Delsarte–Yudin and Cohn–Woo three-point bounds for 21 axes on ℝP³ with the Riesz repulsion 1/r^(3/2)

N = 21 undirected axes in ℝ⁴ act as classical particles. Two at an angle θ have the distance r = sin θ. (As unit quaternions they are orientations of a rigid body, and θ is half the rotation angle.) The energy E sums 1/r^(3/2) over all 210 pairs, and E₀ is its minimum.

Bounds are rounded outwards (lower ones down, upper ones up). The percentages that pairs and triples leave or close come from the printed bounds.

With t = cos²θ, a pair has f(t) = 1/(1 − t)^(3/4). The zonal polynomials of ℝP³ are P₁ = (4t − 1)/3, P₂ = (16t² − 12t + 1)/5, P₃ = (64t³ − 80t² + 24t − 1)/7, P₄ = (256t⁴ − 448t³ + 240t² − 40t + 1)/9, … By the addition theorem, each structure factor S_k = 1 + (2/21) Σ_pairs P_k(t) is a sum of squares. For h = Σ c_k P_k,
E = 220.5 c₀ − 10.5 h(1) + Σ_pairs (f − h) + 10.5 Σ_(k≥1) c_k S_k,
so E₀ ≥ 220.5 c₀ − 10.5 h(1) if h ≤ f and c₁, c₂, … ≥ 0.

Where should h touch f? The uniform moments are ⟨t^j⟩ = 1/4, 1/8, 5/64, 7/128, … If S₁ to S_m vanished, a particle's 20 partners would have Σ t^j = 21⟨t^j⟩ − 1 = 17/4, 13/8, 41/64, 19/128, … up to j = m. Rule m, the Gauss or Radau quadrature for these sums, puts w partners at each root t of a polynomial. As f's derivatives are nonnegative, its Hermite interpolant there is an h ≤ f. Each has c_k ≥ 0, and proves E₀ ≥ 10.5 Σ w f. The last column is the rule's own 1 + Σ w P_(m+1)(t), which no real configuration can make negative. All entries are calculated from the unrounded t and w.
m | polynomial | t (w) | f(t) | lower bound | S_(m+1)
1 | 80t − 17 | 0.213 (20) | 1.196 | 251.2 | −2.3
2 | t(34t − 13) | 0 (8.88), 13/34 (11.12) | 1.000, 1.435 | 260.805 | −0.18
3 | 176t² − 72t + 1 | 0.014 (9.58), 0.395 (10.42) | 1.011, 1.457 | 261.114 | 3.0
At m = 4, the rule has a root outside (0, 1). Rule 3 has S₅ = 0.33, S₆ = 0.15, S₇ = 1.8, S₈ = 1.2, S₉ = 0.67, and nothing negative up to k = 16, so by duality those degrees add nothing.

For an explicit h of degree 3, round the nodes to 0.01, 0.01, 0.39, 0.39 (doubled where h is tangent). Calculated unrounded and shown to 5 decimals, f's divided differences are
order 0: 1.00757, 1.00757, 1.44878, 1.44878
order 1: 0.76331, 1.16109, 1.78129
order 2: 1.0468, 1.6321
order 3: 1.54027
h = 1.00757 + 0.76331(t − 0.01) + 1.0468(t − 0.01)² + 1.54027(t − 0.01)²(t − 0.39)
= 0.99998 + 0.75454t + 0.41529t² + 1.54027t³
= 1.36086 + 1.4493 P₁ + 0.73144 P₂ + 0.16847 P₃.
Here f − h = (t − 0.01)²(t − 0.39)² f⁽⁴⁾(ξ)/24 ≥ 0, h(1) = 3.71007 and E₀ ≥ 261.11.

Could real particles follow rule 3? Call its shells A, B. The polynomials ℓ_a = Σ ℓ_ak P_k that are 1 on shell a and 0 on the others are 0.3805 − 1.9721 P₁, 0.6195 + 1.9721 P₁. Sums of their products would be uniform averages, so a pair in shell c, at t, would carry 21 Σ ℓ_ak ℓ_bk P_k(t)/n_k − ℓ_a(1)δ_bc − ℓ_b(1)δ_ac triangles with the other sides a and b, where n_k = 1, 9 counts harmonics. The table uses the unrounded t and ℓ.
ab on c | Gram determinant (best signs) | count
AA on A | 0.96 | 3.373
AB on A | 0.595 | 5.209
BB on A | 0.291 | 5.209
AA on B | 0.595 | 4.791
AB on B | 0.291 | 4.791
BB on B | 0.312 | 4.627
The counts aren't all integers.

For three distinct particles x, y, z let u = x·y, v = x·z, p = y·z − uv and q = (1 − u²)(1 − v²). The zonal polynomials of the azimuths about x become Q₀ = 1, Q₁ = p, Q₂ = (3p² − q)/2, Q₃ = (5p³ − 3pq)/2, Q₄ = (35p⁴ − 30p²q + 3q²)/8, Q₅ = (63p⁵ − 70p³q + 15pq²)/8, … Averaged over triples, for i, j of the parity of k, M_k[i, j] = 19⟨u^i v^j Q_k⟩ + ⟨u^(i+j) (1 − u²)^k⟩ is positive semidefinite, by the same addition theorem, and the Gram determinant requires q ≥ p². A semidefinite program adds this up to total degree D, and interval arithmetic verifies its bound.
D | moments | nearest shells t (w) with w > 0.06, uncertified | lower bound | seconds
12 | 33 | 0 (3.3), 0.02 (6.2), 0.38 (7.5), 0.42 (3) | 261.132 | 0.3
16 | 63 | 0 (4.3), 0.03 (5.1), 0.16 (0.7), 0.4 (9.8), 0.48 (0.1) | 261.236 | 0.8
20 | 107 | 0.0002 (4.5), 0.03 (4.9), 0.18 (0.5), 0.36 (3.8), 0.42 (6.3) | 261.301 | 3.5
24 | 168 | 0.01 (7.4), 0.06 (2.5), 0.32 (1.7), 0.41 (8.5) | 261.312 | 34

The best of 1000 numerical descents has, numerically, 4 kinds of site (8 + 6 + 6 + 1). Its pairs lie at t = 0 (×45), 0.021 (×24), 0.028 (×12), 0.035 (×4), 0.043 (×12), 0.167 (×6), 1/4 (×12), 0.365 (×12), 0.396 (×24), 0.406 (×8), 0.416 (×24), 0.443 (×3), 0.444 (×24), where f = 1.000, 1.016, 1.022, 1.027, 1.034, 1.147, 1.241, 1.406, 1.459, 1.478, 1.498, 1.550, 1.554 (at the unrounded t). Its verified energy gives 261.312 ≤ E₀ ≤ 261.542. Random positions average 320.36, so the correlation energy (the amount that the upper bound saves) is 58.82. Pairs alone leave 0.73% of the correlation energy. Triples close 4.2% of that at D = 12, 28.5% at D = 16, 43.7% at D = 20 and 46.3% at D = 24, leaving 0.39%.

At D = 16 the gain over pairs (uncertified) falls to 56% without M₁, 60% without M₂, 85% without M₃ and 67% without M₄. It stays above 95% without any one of q ≥ p², M₀ and M₅. These tests don't cover the other constraints. At D = 24, S₁ to S₅ are 0, 0.00012, 0.085, 2.8, 0.44 in the relaxed optimum (where 0 means under 10⁻⁴) and 1.1×10⁻⁶, 0.022, 0.095, 2.7, 0.45 in the trial. On the trial, the certificate's slack comes from M₄ (30%), M₂ (26%), penalized triangles (18%), M₃ (9%), M₆ (7%) and smaller terms (10%). No pair's slack can exceed the gap, so interval bounds on it show that a ground state has every r ≥ 0.27.